Levels of a linear potential with an exponential centre in two dimensions, bounded by its classical partition function

In the continuum in two dimensions, H = −∇² + V(r) (ħ = 1, mass ½), with V(r) = r − 2e^(−3r). Bound the lowest level E for |m| = 0, 1, 2, 3, 5, 8 and 10, from integrals of the Boltzmann factor e^(−tV). Errors, in brackets, are relative to the kinetic energy.

Bounds are rounded outwards (lower ones down, upper ones up). Errors come from the printed numbers, unless stated otherwise.

Dividing out r^|m| makes each of these levels a ground state in D = 2 + 2|m| dimensions. There the classical partition function is Z = cJ/t^(D/2), with J = ∫r^(D−1) e^(−tV) dr and c = 2^(1−D)/Γ(D/2). Golden–Thompson gives e^(−tE) ≤ Z for every t (Symanzik's bound). One can instead bound the kinetic energy by the density's entropy (log-Sobolev), and then use Gibbs' variational principle. That raises the bound to E ≥ (D ln(e/2) − ln Z)/t, which is exact for an oscillator. For comparison, Hardy's inequality gives E ≥ min[V + 0.25(D − 2)²/r²]. From above, ψ = e^(−tV/2) has the energy ⟨V⟩ + 0.25t²⟨V′²⟩, where V′ = 1 + 6e^(−3r). Integrals are enclosed in interval arithmetic, and errors are measured from the middle of a validated node count's interval.

For m = 0, D = 2, c = 1/2 and 1.5128 < E < 1.5129, with a kinetic energy near 0.702.
- Symanzik, at t = 1.6: J ≈ 0.7187 and ln Z ≈ −1.493, so E ≥ 0.933 (83%).
- Log-Sobolev, at t = 1.4: J ≈ 0.78234, so tE is at least about 0.6137 + 1.2751, and E ≥ 1.349 (23%). Numerically, Gibbs' step causes 87% of the unrounded error.
- The trial state, at t = 0.93: ⟨V⟩ ≈ 1.733 and ⟨V′²⟩ ≈ 3.6986, so E ≤ 2.54 (146%).

The log-Sobolev bound in the other sectors:
|m| | c | t | J | ln Z | lower
1 | 1/8 | 2 | 0.43208 | −4.3049 | 2.766 (6.9%)
2 | 1/64 | 2.3 | 0.84071 | −6.8311 | 3.770 (3.1%)
3 | 1/768 | 2.6 | 2.4433 | −9.5725 | 4.625 (2.0%)
5 | 1/245760 | 2.9 | 112.95 | −14.0734 | 6.122 (1.3%)
8 | 1/5284823040 | 3.3 | 165140 | −21.1189 | 8.073 (0.88%)
10 | 1/7610145177600 | 3.6 | 2.9491×10⁷ | −26.5512 | 9.250 (0.72%)

The other two lower bounds, the trial state's upper bound, and the true level with its uncertified kinetic energy:
|m| | Hardy | Symanzik | trial state | E between | ⟨T⟩
1 | 1.839 (100%) | 2.192 (65%) | 3.293 (46%) | 2.8345 and 2.8346 | 0.994
2 | 2.99 (64%) | 3.05 (59%) | 4.02 (16%) | 3.8094 and 3.8095 | 1.28
3 | 3.93 (47%) | 3.76 (57%) | 4.79 (8.6%) | 4.6561 and 4.6562 | 1.56
5 | 5.52 (31%) | 4.98 (57%) | 6.243 (4.6%) | 6.1485 and 6.1486 | 2.05
8 | 7.55 (20%) | 6.58 (56%) | 8.178 (3.0%) | 8.0966 and 8.0967 | 2.70
10 | 8.77 (16%) | 7.53 (56%) | 9.349 (2.5%) | 9.2721 and 9.2722 | 3.09

Hardy beats Symanzik for |m| = 3, 5, 8 and 10, but never beats log-Sobolev here.